Sturmian bounds for H₈⁷⁺ as a hexagonal umbrella

Nucleus 1 (charge 1) is at (0,0,0); nuclei 2–7 (charge 1) are at height z = −0.8, 2 from the z axis, at azimuths 0°, 60°, …, 300°; nucleus 8 (charge 1) is at (0,0,2). They are held fixed. An electron in ℝ³, at distances r₁, …, r₈ from them, has H = −½Δ − 1/r₁ − … − 1/r₈ in atomic units. We enclose its ground energy E.

Bounds are rounded outwards (lower ones down, upper ones up), and the ratios Mv/v up for E's lower bound and down for its upper one. Gaps and percentages of −E come from the printed bounds.

The point group C₆v makes the sites within {2–7} equivalent. The table gives the distances Rᵢⱼ, the potential of the other charges Zⱼ, and ⟨H⟩ (rounded up) in each nucleus's own 1s orbital. Distances, overlaps and matrices are shown rounded, but used unrounded.
site | to 1 | to 2 | to 3 | to 4 | to 5 | to 6 | to 7 | to 8 | Σ Zⱼ/Rᵢⱼ | 1s energy
1 | 0 | 2.15 | 2.15 | 2.15 | 2.15 | 2.15 | 2.15 | 2 | 3.29 | −3.63
2 | 2.15 | 0 | 2 | 3.46 | 4 | 3.46 | 2 | 3.44 | 2.58 | −3.00
8 | 2 | 3.44 | 3.44 | 3.44 | 3.44 | 3.44 | 3.44 | 0 | 2.24 | −2.70
Site 1 gives E ≤ −3.63, and merging all 8 units of charge gives E ≥ −32.

In the inner product of −½Δ + k²/2, k/rᵢ = Σₙ Pᵢₙ/n, where Pᵢₙ projects on the n² Sturmians of shell n about site i (hydrogen orbitals, all with exponent k). So H ≥ −k²/2 exactly when K = Σ ZᵢPᵢₙ/n is at most k (Birman–Schwinger). Past shell N, replacing 1/n by 1/(N+1) raises K and gives a lower bound on E, while replacing it by 0 gives an upper bound. As Σₙ Pᵢₙ = 1, either leaves a finite matrix.

For N = 1, K ≤ 4 + ½Σ ZᵢPᵢ₁, and that sum's nonzero eigenvalues are those of Mᵢⱼ = S(Rᵢⱼ)Zⱼ, with the overlap S(R) = (1+kR)e^(−kR). For a positive v, the top one lies between the least and greatest (Mv)ᵢ/vᵢ (Collatz–Wielandt). At k = 4.6, S(2) = 0.0010, S(2.15) = 0.00054 and the rest are under 0.0005. With v = 1 the greatest ratio is 1.005. So K ≤ 4 + 1.005/2 ≤ 4.6, and E ≥ −10.58.
For the upper bound, K ≥ Σ ZᵢPᵢ₁. At k = 1.6, S(2) = 0.171, S(2.15) = 0.142, S(3.44) = 0.026, S(3.46) = 0.026 and S(4) = 0.012. Here are M, with its columns summed over equivalent sites, and a v:
M | 1 | 2–7 | 8 | v | Mv/v
1 | 1 | 0.850 | 0.171 | 3 | 1.623
2 | 0.142 | 1.406 | 0.026 | 2 | 1.631
8 | 0.171 | 0.159 | 1 | 1 | 1.830
So K reaches 1.623 ≥ 1.6, and E ≤ −1.28.

More shells, with k tuned, give these bounds in interval arithmetic. Only functions invariant under C₆v are needed, as the ground state is positive.
N | functions | tail 8/(N+1) | lower | upper | gap/(−E) | time
1 | 3 | 4 | −10.2 | −1.3 | 234% | 50 ms
2 | 10 | 8/3 | −5.64 | −2.02 | 95% | 40 ms
3 | 22 | 2 | −4.22 | −2.75 | 39% | 30 ms
4 | 40 | 8/5 | −3.90 | −3.34 | 15% | 40 ms
6 | 98 | 8/7 | −3.816 | −3.768 | 1.3% | 50 ms
8 | 198 | 8/9 | −3.805 | −3.785 | 0.53% | 0.1 s
12 | 562 | 8/13 | −3.7997 | −3.7938 | 0.16% | 0.5 s
16 | 1218 | 8/17 | −3.7985 | −3.7960 | 0.066% | 2.3 s
19 | 1950 | 2/5 | −3.7982 | −3.7965 | 0.045% | 7.3 s
From N = 12 to 19 the gap falls like N^−2.7. The upper bound passes site 1's −3.63 by N = 6. An uncertified Ritz calculation in 380 Gaussians gives −3.7975.

A cut only misprices the weight beyond it. Here, uncertified, are the N = 19 trial state's weights ⟨Pᵢₙ⟩ in percent, the Gaussians' ⟨1/rᵢ⟩ = −∂E/∂Zᵢ, and the same derivative of the N = 2 lower bound.
site | n=1 | 2 | 3 | 4 | 5 | 6 | n>6 | ⟨1/rᵢ⟩ | at N=2
1 | 40.1 | 36.2 | 16.8 | 5.3 | 0.7 | 0.2 | 0.7 | 1.06 | 1.68
2 | 3.7 | 11.0 | 24.7 | 31.9 | 20.1 | 5.5 | 3.1 | 0.496 | 1.32
8 | 1.1 | 5.4 | 18.9 | 35.0 | 29.1 | 7.8 | 2.7 | 0.425 | 1.13
So ⟨−½Δ⟩ ≈ −3.797 + 1.06 + 6×0.496 + 0.425 ≈ 0.66. Cutting only some sites from 12 shells to 2 drops the lower bound from −3.800 to −5.108 for {2–7} (34% of −E), −3.959 for {8} (4.2%) and −3.814 for {1} (0.37%).

Taking one nucleus away, with the others fixed, releases its repulsion less the rise in E:
removed | N | new E | repulsion lost | net energy released
1 | 16 | [−2.9856, −2.9826] | [3.2854, 3.2855] | [2.4698, 2.4746]
2 | 9 | [−3.362, −3.349] | [2.5822, 2.5823] | [2.133, 2.148]
8 | 16 | [−3.3982, −3.3958] | [2.2437, 2.2438] | [1.8413, 1.8455]
Losing nucleus 1 provably releases most among these.